The one-dimensional exponential model of [H–Li–H]³⁺

Two electrons on a continuous line repel by w(r) = exp(−r/2), in atomic units. Fixed nuclei of charges 1, 3 and 1 at x = −3.5, 0.5 and 3.5 attract each with v(x) = −exp(−|x + 3.5|/2) − 3 exp(−|x − 0.5|/2) − exp(−|x − 3.5|/2). E is the lowest singlet, and E′ the second singlet. Nuclear repulsion is not included.

Bounds, including those on v and orbital energies, are rounded outwards (lower ones down, upper ones up). Gaps come from the printed numbers.

Cutting the line at ±9 with Neumann conditions can only lower E, and v ≥ −0.109 outside. With one or two electrons out there, their repulsion dropped and the rest bounded as below, the energy is at least −2.455 − 0.109 = −2.564 or −2 × 0.109 = −0.218. So a lower bound for |x| < 9 holds on the whole line, up to −2.564.

At the nuclei, v(−3.5) = −1 − 3 exp(−2) − exp(−3.5) = −1.436, v(0.5) = −exp(−2) − 3 − exp(−1.5) = −3.358 and v(3.5) = −exp(−3.5) − 3 exp(−1.5) − 1 = −1.700. Inside the cuts, orbitals 1 to 5 have energies of at least −2.455, −1.586, −1.246, −0.974, −0.656. Dropping w gives E ≥ −2 × 2.455 = −4.910.

A preliminary trial state gives E ≤ −4.23. Bazley's inequality w ≥ P[P(w + c)⁻¹P]⁻¹P − c holds for any projection P and shift c > 0. If P keeps the orbital products with energy under the cutoff −4.23 + c, all others stay at or above −4.23, and a finite matrix gives the bound. For the orbitals (1,1) alone, ⟨w⟩ ≈ 0.696 would become 1/1.259 − 0.15 ≈ 0.644 at c = 0.15. The cutoff −4.08 keeps one singlet and gives −4.266. The best trial state's main configurations in the first eight orbitals have these uncertified weights.
orbitals | energy | in that matrix's lowest state | in the best trial state
(1,1) | −2 × 2.455 = −4.910 | 1.0000 | 0.9813
(1,3) | −2.455 − 1.246 = −3.701 | left out | 0.0113
(2,2) | −2 × 1.586 = −3.172 | left out | 0.0034
(1,2) | −2.455 − 1.586 = −4.041 | left out | 0.0013
(1,5) | −2.455 − 0.656 = −3.111 | left out | 0.0011
(2,4) | −1.586 − 0.974 = −2.560 | left out | 0.0005
all others | – | under 0.0005 | 0.0011

Rayleigh–Ritz with walls at ±9 gives upper bounds, and gaps are relative to w's effect, 0.675.
c | cutoff | Neumann states | lower | upper | gap | time
0.15 | −4.08 | 1 | −4.266 | −4.213 | 7.9% | 50 ms
0.7 | −3.53 | 3 | −4.244 | −4.224 | 3.0% | 60 ms
1.5 | −2.73 | 8 | −4.2375 | −4.2318 | 0.84% | 60 ms
3 | −1.23 | 32 | −4.2360 | −4.2346 | 0.21% | 60 ms
5 | 0.77 | 86 | −4.23556 | −4.23512 | 0.065% | 80 ms
10 | 5.77 | 225 | −4.235421 | −4.235331 | 0.013% | 0.16 s
30 | 25.77 | 758 | −4.2353886 | −4.2353798 | 0.0013% | 1.1 s
So −4.2353886 ≤ E ≤ −4.2353798. Removing one electron leaves [H–Li–H]⁴⁺ in [−2.45477, −2.45476], costing 1.7806098 to 1.7806286.

The same method encloses the other state.
state | bound without w (inside the cuts) | main orbitals and weight | lower | upper | minus E
second singlet | −4.041 | (1,2), 87% | −3.5598242 | −3.5598180 | [0.6755556, 0.6755706]

Moving the three nuclei gives:
spacings | nuclear repulsion | that plus E | E′ − E
3, 2 | 3w(2) + 3w(3) + w(5) = 1.8551 | [−2.88051, −2.88048] | [0.74087, 0.74092]
3.5, 2.5 | 3w(2.5) + 3w(3.5) + w(6) = 1.4306 | [−3.02649, −3.02646] | [0.69971, 0.69975]
4, 3 | 3w(3) + 3w(4) + w(7) = 1.10559371 | [−3.1297949, −3.1297860] | [0.6755556, 0.6755706]
4.5, 3.5 | 3w(3.5) + 3w(4.5) + w(8) = 0.8558 | [−3.20571, −3.20568] | [0.66754, 0.66759]
5.5, 4.5 | 3w(4.5) + 3w(5.5) + w(10) = 0.5147 | [−3.30636, −3.30631] | [0.68835, 0.68842]
The total falls at each step outwards.